Deep tunnelling of SiD₃ in 1,1,1-trifluorodisilane

The SiD₃ group of 1,1,1-trifluorodisilane (SMILES F[Si](F)(F)[SiH3]) turns about its Si–Si bond. In cm⁻¹, on 2π-periodic functions,

H = −1.54 d²/dφ² + V, V = 274(1 − cos 3φ)/2 + 3(1 − cos 6φ)/2.

V was fitted to MP2/def2-TZVP energies along a relaxed scan, and F = 1.54 comes from the reduced moment of inertia; the rounded numbers define H.

The ground state, of energy E₀, has period 2π/3. The lowest level whose state gains a phase exp(2πi/3) over that angle lies higher by δ. Bound δ without subtracting two energies. All claims are about this model, not about experiment.

Bounds on E₀, δ and the integrals M and R are rounded outwards (lower ones down, upper ones up), but the tabulated q± and ψ± to the nearest. Ratios, percentages and bounds on δ come from the printed numbers.

Put θ = 3φ, let ψ be the ground state, and write M = ∫ψ² dθ and R = ∫ψ⁻² dθ over one period. Write the other state as fψ, with f(θ + 2π) = exp(2πi/3)f(θ). Then δ = min 13.86∫ψ²|f′|²/∫ψ²|f|². Over any period f changes by √3|f|, so by Cauchy–Schwarz 3|f|² ≤ R∫ψ²|f′|², and δ ≥ 41.58/(MR). Since 4·3 < 274, V rises all the way from θ = 0 to π, and ψ falls. Now try f = 1 + (exp(2πi/3) − 1)t, with t(θ) = R⁻¹∫₀^θ ψ⁻². It has |f|² = 1 − 3t(1 − t), and ψ²t ≤ θ/R up to π, so ∫ψ²|f|² ≥ M − 3π²/R and δ ≤ 41.58/(MR − 3π²).

A rough E₀ is enough. With c = cos θ, exp(2.14c) has local energy 76.52674 − 107.3396c + 60.47326c² ≥ 28.8, which is Barta's lower bound. The state cos^8(θ/2) has ⟨c⟩ = 8/9 and energy 13.86·8²/60 + 274/18 + 3·17/(9·10) ≈ 14.78 + 15.22 + 0.57. So 28.8 ≤ E₀ ≤ 30.6.

Start at the barrier top with ψ = 1, ψ′ = 0, and follow ψ″ = qψ, q = (V − E₀)/13.86, into the well. By Sturm's comparison a larger q makes ψ larger. On 4 steps of 45°, use q₊ = (max V − 28.8)/13.86 or q₋ = (min V − 30.6)/13.86, with values of ψ± at each step's end:

θ | V | q₋ | q₊ | ψ₋ | ψ₊
180° to 135° | 274.0 to 235.4 | 14.77 | 17.69 | 10.3 | 13.6
135° to 90° | 235.4 to 140.0 | 7.893 | 14.90 | 110 | 295
90° to 45° | 140.0 to 41.6 | 0.7956 | 8.023 | 402 | 3220
45° to 0° | 41.6 to 0.0 | −2.208 | 0.9254 | held | 12100

The first entries are cosh(3.844π/4) and cosh(4.206π/4). ψ₋ is held constant from the step on which it would turn down, since the true ψ keeps rising. Integrating exactly, M ≤ 2∫ψ₊² ≤ 9.73×10⁷ and R ≤ 2∫ψ₋⁻² ≤ 0.521, which already proves δ ≥ 8.20×10⁻⁷ cm⁻¹. The table refines the steps, and its starred rows use 30.483 ≤ E₀ ≤ 30.484, from 11 plane waves and a Schur complement.

steps | M | R | δ | upper/lower | time
4 | [363000, 9.73×10⁷] | [0.475, 0.521] | [8.20×10⁻⁷, 0.000242] | 300 | 1 ms
20 | [4870000, 1.60×10⁷] | [0.4765, 0.4812] | [5.40×10⁻⁶, 1.80×10⁻⁵] | 3.3 | 2 ms
100 | [7530000, 1.06×10⁷] | [0.4771, 0.4795] | [8.18×10⁻⁶, 1.16×10⁻⁵] | 1.42 | 9 ms
500 | [8210000, 9710000] | [0.4773, 0.4792] | [8.93×10⁻⁶, 1.07×10⁻⁵] | 1.20 | 30 ms
2500 | [8350000, 9550000] | [0.4773, 0.4792] | [9.08×10⁻⁶, 1.05×10⁻⁵] | 1.16 | 200 ms
2500* | [8418000, 8492000] | [0.479013, 0.479035] | [1.0221×10⁻⁵, 1.0312×10⁻⁵] | 1.0089 | 200 ms
20000* | [8450100, 8459800] | [0.4790224, 0.4790260] | [1.0260×10⁻⁵, 1.0273×10⁻⁵] | 1.0013 | 1.3 s

At 2500 steps the rough E₀ accounts for 94% of ln(upper/lower). In the end E₀ is known to 0.001 cm⁻¹ and δ to 1.3×10⁻⁸, or 0.13% of itself; subtraction would need both levels to 10 digits (uncertified, it gives 1.0267×10⁻⁵). Half a tunnelling period of the SiD₃ group in 1,1,1-trifluorodisilane is about 1.6×10⁻⁶ s. Mathieu's deep-well formula 83.16·√(2/π)·s^(3/4)·exp(−4√s), with s = 274/13.86 ≈ 19.7691 and the term 3(1 − cos 6φ)/2 ignored, gives 1.17×10⁻⁵, or 1.14 times the lower bound.

Gaps and ratios use the printed bounds unless stated. Intermediate decimals and uncertified values are each rounded from full precision. The final bounds are the row with 20000 steps, and the worked staircase is the first row.